Ising model on the breathing pyrochlore lattice, with J₁, J₂ and Y

The infinite breathing pyrochlore lattice has sites (0,0,0), (2,2,0), (2,0,2), (0,2,2), repeated with periods (5,5,0), (5,0,5) and (0,5,5), with metric R² = x² + y² + z². Each site has a spin σ = ±1, and H = Σ J σᵢσⱼ + Σ Y σᵢσⱼσₖσₗ, counting each pair once, with couplings labelled by symmetry class. Y acts on every image of the regular tetrahedron (0,−3,−3), (−3,0,−3), (−3,−3,0), (0,0,0) (1/4 per site).

class | R² | example | pairs per site
1 | 8 | (0,0,0) to (2,2,0) | 3/2
2 | 18 | (−3,−3,0) to (0,0,0) | 3/2

Bound the ground-state energy per site, E₀, for (J₁, J₂, Y) = (10, 1, 5), (3, 1, −1) and (6, −1, 1).

With spatial averages C = ⟨σᵢσⱼ⟩ and U = ⟨σᵢσⱼσₖσₗ⟩, the energy per site is E = (3/2)J₁C₁ + (3/2)J₂C₂ + (1/4)YU. An inequality that holds in every state of a small cluster can be averaged over all the cluster's symmetry images. That makes it a linear constraint on these moments in any configuration, periodic or not. Below, a, b, c, … are the values on a cluster's sites, in order, and brackets give the classes of their pairs. Each step adds a constraint that the last optimum violates, and minimizes E again. The steps were picked from a wider search, with the final certificate known.

For (10, 1, 5), E = 15C₁ + (3/2)C₂ + (5/4)U. Term by term, E ≥ −71/4 at the moments (C₁, C₂, U) = (−1, −1, −1).
On the equilateral triangle a (0,0,0), b (2,2,0), c (2,0,2) [all pairs in class 1], ⟨(a+b+c)²⟩ = 3 + 6C₁ ≥ 1, as the sum is odd, so L₁ = 1 + 3C₁ ≥ 0. It was −2 at the last optimum; now linear programming gives E ≥ −31/4 at (−1/3, −1, −1).
On the equilateral triangle a (−3,0,−3), b (−3,−3,0), c (0,0,0) [all pairs in class 2], (a+b+c)² ≥ 1 gives L₂ = 1 + 3C₂ ≥ 0. It was −2; now E ≥ −27/4 at (−1/3, −1/3, −1).
On the regular tetrahedron a (0,−3,−3), b (−3,0,−3), c (−3,−3,0), d (0,0,0) [all pairs in class 2; abcd in U], ⟨(1−a)(1−b)(1−c)(1−d) + (1+a)(1+b)(1+c)(1+d)⟩ = 2 + 12C₂ + 2U, so L₃ = 1 + 6C₂ + U ≥ 0. It was −2; now E ≥ −25/4 at (−1/3, 0, −1).
The certificate is E + 25/4 = 5L₁ + (1/4)L₃ + (1 + U), in which no term is negative. From above, a search of periodic cells suggests σ = −1 only where 2x + y ≡ 0, 1, 2, 7 mod 10 (8-site cell). Per cell 8 of 12 and 6 of 12 pairs are antiparallel, which matches the optimum, so E₀ = −25/4.
Relative to the ordering energy (a uniformly random configuration’s energy minus this one’s), 25/4, the gap went 184%, 24%, 8.0%, 0, and dropping one constraint reopens it to 160% (L₁) or 8.0% (L₃). For general couplings the multipliers are J₁/2 on L₁, J₂/4 on L₃ and (Y − J₂)/4 on (1 + U). Varying J₂ alone, the proof holds for 0 ≤ J₂ ≤ 5. Above 5 the structure is beaten by σ = −1 only where y ≡ 2 mod 5 (4-site cell), with moments (−1/3, −1/3, 1).

For (3, 1, −1), E = (9/2)C₁ + (3/2)C₂ − (1/4)U. With L₁ to L₃, E ≥ −9/4 at (−1/3, −1/3, 1).
The certificate is E + 9/4 = (3/2)L₁ + (1/2)L₂ + (1/4)(1 − U). Take σ = −1 only where y ≡ 2 mod 5 (4-site cell). Per cell 4 of 6 and 4 of 6 pairs are antiparallel, which matches the optimum, so E₀ = −9/4.
Relative to the ordering energy, 9/4, dropping one constraint reopens the gap to 133% (L₁). Dropping just L₂ costs nothing. For general couplings the multipliers are J₁/2 on L₁, J₂/2 on L₂ and −Y/4 on (1 − U). Varying Y alone, the proof holds for Y ≤ 0.

For (6, −1, 1), E = 9C₁ − (3/2)C₂ + (1/4)U. With L₁ to L₃, E ≥ −19/4 at (−1/3, 1, −1).
On the regular tetrahedron a (0,−3,−3), b (−3,0,−3), c (−3,−3,0), d (0,0,0), add these lines, whose means follow the arrows:
  −(ab + ac + ad + bc + bd + cd) → −6C₂
  3abcd → 3U
Over 2⁴ states the least sum is −3, so L₄ = 1 − 2C₂ + U ≥ 0. It was −2; now E ≥ −17/4 at (−1/3, 1, 1).
The certificate is E + 17/4 = 3L₁ + (1/4)L₄ + (1 − C₂). Take σ = −1 only where y ≡ 0, 7 mod 10 (8-site cell). Per cell 8 of 12 and 0 of 12 pairs are antiparallel, which matches the optimum, so E₀ = −17/4.
Relative to the ordering energy, 17/4, the gap went 12%, 0, and dropping one constraint reopens it to 141% (L₁) or 12% (L₄). As U = 1 + L₄ − 2(1 − C₂), and U ≤ 1 always, any configuration within ε of E₀ has 1 − 2ε ≤ U ≤ 1.

The searches whose results were kept took 0.5 s.